Bounding H² instead of H: the Ising model in a tilted field on a single bond

Each site has a spin ½ with Pauli matrices X, Y, Z, and a string is a product of these. Enclose the lowest eigenvalue E₀ of
  (a) H = −Z₁Z₂ − 2X₁ − 5X₂ − Z₁ − 2Z₂
  (b) H = 2Z₁Z₂ − 2X₁ − 2X₂ − Z₁ − Z₂
  (c) H = −Z₁Z₂ − X₁ − X₂ − Z₁ − Z₂

Bounds, including intermediate ones, are rounded outwards (lower ones down, upper ones up). Percentages come from the rounded numbers as printed.

(a) A sum Σ aP of mutually anticommuting strings squares to Σ a², so it is at least −√(Σ a²). Splitting the terms into such groups,
  −2X₁ − Z₁ ≥ −√(4 + 1) = −√5
  −5X₂ − 2Z₂ ≥ −√(25 + 4) = −√29
  −Z₁Z₂ ≥ −1
and E₀ ≥ −1 − √5 − √29 ≥ −8.6213.

In H², only commuting pairs leave cross terms:
  2(−Z₁Z₂)(−Z₁) = 2Z₂
  2(−Z₁Z₂)(−2Z₂) = 4Z₁
  2(−2X₁)(−5X₂) = 20X₁X₂
  2(−2X₁)(−2Z₂) = 8X₁Z₂
  2(−5X₂)(−Z₁) = 10Z₁X₂
  2(−Z₁)(−2Z₂) = 4Z₁Z₂
So H² = 35 + 2Z₂ + 4Z₁ + 20X₁X₂ + 8X₁Z₂ + 10Z₁X₂ + 4Z₁Z₂.

Grouping again,
  4Z₁ + 20X₁X₂ + 8X₁Z₂ ≤ √(16 + 400 + 64) = 4√30
  10Z₁X₂ + 4Z₁Z₂ ≤ √(100 + 16) = 2√29
  2Z₂ ≤ 2
Thus H² ≤ 37 + 2√29 + 4√30 and E₀ ≥ −8.3475.

Squaring once more helps. B = H² − 35 has B² = 600 + 16Z₁Z₂ + 32X₁ + 16Z₁ + 80X₂ + 32Z₂, where
  32X₁ + 16Z₁ ≤ √(1024 + 256) = 16√5
  80X₂ + 32Z₂ ≤ √(6400 + 1024) = 16√29
  16Z₁Z₂ ≤ 16
so B ≤ 27.1651 and E₀ ≥ −7.8845.

For an upper bound, take these blocks side by side (unnormalized, with Z = 1 on ↑):
  2|↑⟩ + |↓⟩ on site 1, with ⟨X₁⟩ = 4/5, ⟨Z₁⟩ = 3/5
  5|↑⟩ + 3|↓⟩ on site 2, with ⟨X₂⟩ = 15/17, ⟨Z₂⟩ = 8/17
A term's mean is the product of its parts' means in the blocks. This gives ⟨H⟩ = −(3/5)·(8/17) − 2·(4/5) − 5·(15/17) − 3/5 − 2·(8/17) = −666/85 ≤ −7.8352.

Hence −7.8845 ≤ E₀ ≤ −7.8352, a gap of 0.63% of the trial energy's depth below the spectrum's mean (at 0). Numerically (uncertified) E₀ ≈ −7.8704, so the upper bound has 71% of the slack.

(b) Grouping the terms,
  −2X₁ − Z₁ ≥ −√(4 + 1) = −√5
  −2X₂ + 2Z₁Z₂ ≥ −√(4 + 4) = −2√2
  −Z₂ ≥ −1
and E₀ ≥ −1 − 2√2 − √5 ≥ −6.0645.

The cross terms are
  2(2Z₁Z₂)(−Z₁) = −4Z₂
  2(2Z₁Z₂)(−Z₂) = −4Z₁
  2(−2X₁)(−2X₂) = 8X₁X₂
  2(−2X₁)(−Z₂) = 4X₁Z₂
  2(−2X₂)(−Z₁) = 4Z₁X₂
  2(−Z₁)(−Z₂) = 2Z₁Z₂
So H² = 14 − 4Z₂ − 4Z₁ + 8X₁X₂ + 4X₁Z₂ + 4Z₁X₂ + 2Z₁Z₂. Shifting H cancels Z₂ and Z₁: (H − 2)² = 18 − 6Z₁Z₂ + 8X₁X₂ + 4X₁Z₂ + 8X₁ + 4Z₁X₂ + 8X₂.

Grouping again,
  8X₂ + 4X₁Z₂ − 6Z₁Z₂ ≤ √(64 + 16 + 36) = 2√29
  8X₁X₂ + 4Z₁X₂ ≤ √(64 + 16) = 4√5
  8X₁ ≤ 8
Thus (H − 2)² ≤ 26 + 4√5 + 2√29 and E₀ ≥ −4.7613.

For an upper bound, take the state:
  5|↑↑⟩ + 6|↑↓⟩ + 6|↓↑⟩ + 3|↓↓⟩ on sites 1 and 2, with ⟨X₁⟩ = ⟨X₂⟩ = 48/53, ⟨Z₁⟩ = ⟨Z₂⟩ = 8/53, ⟨Z₁Z₂⟩ = −19/53
This gives ⟨H⟩ = 2·(−19/53) − 2·(48/53) − 2·(48/53) − 8/53 − 8/53 = −246/53 ≤ −4.6415.

Hence −4.7613 ≤ E₀ ≤ −4.6415, a gap of 2.6% of the trial energy's depth below the spectrum's mean (at 0). Numerically E₀ ≈ −4.6468, so the lower bound has 96% of the slack.

(c) Grouping the terms,
  −X₁ − Z₁ ≥ −√(1 + 1) = −√2
  −X₂ − Z₂ ≥ −√(1 + 1) = −√2
  −Z₁Z₂ ≥ −1
and E₀ ≥ −1 − 2√2 ≥ −3.8285.

The cross terms are
  2(−Z₁Z₂)(−Z₁) = 2Z₂
  2(−Z₁Z₂)(−Z₂) = 2Z₁
  2(−X₁)(−X₂) = 2X₁X₂
  2(−X₁)(−Z₂) = 2X₁Z₂
  2(−X₂)(−Z₁) = 2Z₁X₂
  2(−Z₁)(−Z₂) = 2Z₁Z₂
So H² = 5 + 2Z₂ + 2Z₁ + 2X₁X₂ + 2X₁Z₂ + 2Z₁X₂ + 2Z₁Z₂.

Grouping again,
  2X₁X₂ + 2Z₁X₂ + 2Z₂ ≤ √(4 + 4 + 4) = 2√3
  2X₁Z₂ + 2Z₁Z₂ ≤ √(4 + 4) = 2√2
  2Z₁ ≤ 2
Thus H² ≤ 7 + 2√2 + 2√3 and E₀ ≥ −3.6459.

Squaring once more helps. B = H² − 5 has B² = 24 + 8Z₁Z₂ + 8X₁ + 8Z₁ + 8X₂ + 8Z₂, where
  8X₁ + 8Z₁ ≤ √(64 + 64) = 8√2
  8X₂ + 8Z₂ ≤ √(64 + 64) = 8√2
  8Z₁Z₂ ≤ 8
so B ≤ 7.3911 and E₀ ≥ −3.5201.

For an upper bound, take these blocks side by side:
  4|↑⟩ + |↓⟩ on site 1, with ⟨X₁⟩ = 8/17, ⟨Z₁⟩ = 15/17
  4|↑⟩ + |↓⟩ on site 2, with ⟨X₂⟩ = 8/17, ⟨Z₂⟩ = 15/17
This gives ⟨H⟩ = −(15/17)·(15/17) − 8/17 − 8/17 − 15/17 − 15/17 = −1007/289 ≤ −3.4844.

Hence −3.5201 ≤ E₀ ≤ −3.4844, a gap of 1.0% of the trial energy's depth below the spectrum's mean (at 0). Numerically E₀ ≈ −3.4940, so the lower bound has 73% of the slack.